The best shape of cluster for the Hubbard model on the rectangular lattice at n = 1

Spin-½ electrons move on an infinite two-dimensional lattice. The bond vectors, in the lattice basis, are of two types:
  α (chains): (1,0), with t = 1
  β (between chains): (0,1), with t = 0.8
Each site has four bonds.

  H = −Σ_bonds t T_ij + Σ_sites (U/2) q_i²,

with T_ij = Σ_σ (c†_iσ c_jσ + h.c.) and q_i = n_i − 1. Here U = 6. There is n = 1 electron per site, and e is the ground-state energy per site.

Which of these clusters of four sites gives the highest lower bound on e? Sites are named by position, so 10 is the site at (1,0).
  (a) 00 01 02 10
  (b) 01 02 10 11
  (c) 00 01 02 11
  (d) 00 01 10 20
  (e) 01 10 11 20
  (f) 01 10 11 21
  (g) 00 01 10 11

Bounds are rounded outwards (lower ones down, upper ones up). Gaps come from the printed numbers.

Averaging a ground state over the lattice's symmetries keeps its energy and gives equivalent terms equal means. So if a cluster operator h has the same total coefficient, for each type of term, as one cell of H, then e = ⟨h⟩, which is at least the lowest level λ of h over all sectors of particle number and Sᶻ. Particle–hole symmetry makes a chemical potential unnecessary. A cluster's means refer to the lowest state of h, or to a mixture if there are several. A cell has one α bond and one β bond, so with the sites numbered as listed, equal weights are:
cluster | bonds | shape | weight of a bond (α, β) | of a site
(a) | α 14, β 12 23 | path | 1, 1/2 | 1/4
(b) | α 14, β 12 34 | path | 1, 1/2 | 1/4
(c) | α 24, β 12 23 | star | 1, 1/2 | 1/4
(d) | α 13 34, β 12 | path | 1/2, 1 | 1/4
(e) | α 13 24, β 23 | path | 1/2, 1 | 1/4
(f) | α 13 34, β 23 | star | 1/2, 1 | 1/4
(g) | α 13 24, β 12 34 | 4-ring | 1/2, 1/2 | 1/4

Upper bounds come from trial states. Uncorrelated sites, filled at random so as to minimize just the on-site terms, have energy 0. A Hartree–Fock state in a doubled cell (local spins up to 0.43, hardly any net spin) gives e ≤ −0.4963. Separate strips holding 7/8 of the bonds, in matrix-product states of bond dimension 120, give e ≤ −0.5049. A gap is the distance from a lower bound to −0.5049, relative to the energy 0.5049 gained over the uncorrelated sites.

N lists the particle numbers in one optimal mixture, with uncertified probabilities.
cluster | equal weights | optimized weights | gap | N | seconds
(a) | −1.8171 | −1.4388 | 185% | 3 (0.075), 4 (0.849), 5 (0.076) | <0.1
(b) | −1.6060 | −1.3972 | 177% | 4 | <0.1
(c) | −1.5659 | −1.2185 | 141% | 3 (0.134), 4 (0.731), 5 (0.135) | <0.1
(d) | −1.6609 | −1.3877 | 175% | 3 (0.034), 4 (0.932), 5 (0.034) | <0.1
(e) | −1.4861 | −1.3972 | 177% | 4 | <0.1
(f) | −1.3552 | −1.0905 | 116% | 3 (0.056), 4 (0.887), 5 (0.057) | <0.1
(g) | −1.0892 | −1.0892 | 116% | 4 | <0.1

Cluster (g) is best either way. Here a cluster with more bonds always gives the better optimized bound. Reweighting helps (a) most, by 0.3783.

The weights of (a) round to
  h = −T_14 − 0.76 T_12 − 0.04 T_23 + 2.35 q_1² + 0.15 q_2² − 0.02 q_3² + 0.52 q_4².
With 0, 1, 2, … electrons the lowest levels are about 3.00, 0.04, −1.29, −1.437, −1.439, −1.437, −1.29, 0.04, 3.00. The proved minimum gives e ≥ −1.4394. A separate certificate, not shown, has less rounded coefficients, and its own minimum over all particle numbers gives −1.4388.

The weights of (f) round to
  h = −(T_13 + T_34)/2 − 0.8 T_23 + 0.42 q_2² + 2.58 q_3².
The levels are about 3.00, 0.005, −1.02, −1.090, −1.090, −1.090, −1.02, 0.005, 3.00. The proved minimum gives e ≥ −1.0905.

For (g) the weights round to
  h = −(T_13 + T_24)/2 − 0.8(T_12 + T_34)/2 + 3(q_1² + q_2² + q_3² + q_4²)/4.
The levels are about 3.00, 1.35, −0.07, −0.63, −1.089, −0.63, −0.07, 1.35, 3.00. The proved minimum gives e ≥ −1.0892.

The gap 0.5843 of (g) splits among the terms of H by the difference of their uncertified means:
term | coefficient per site | mean in the bound | in the best trial state | part of the gap
T_ij on α bonds | −1 | 1.31583 | 0.62007 | 0.6958
T_ij on β bonds | −0.8 | 0.39408 | 0.32459 | 0.0556
q_i² | 3 | 0.18064 | 0.12494 | −0.1671

Two shapes can share H, each adding its own λ. Pairing (g) with (f) gives −1.0393 and with (d) −1.0684, and pairing it with (a), (b), (c) or (e) gains nothing at this precision.

Result: −1.0393 ≤ e ≤ −0.5049, a gap of 106%. The lower bound comes from pairing (g) with (f), by a separate certificate that is not shown. The best mean-field energy found, −0.4963, is too high by 0.0086 to 0.5430.

With U tripled, the optimized bounds become (a) −0.6009, (b) −0.5593, (c) −0.4988, (d) −0.5593, (e) −0.5593, (f) −0.4165 and (g) −0.5137, so now (f) is best.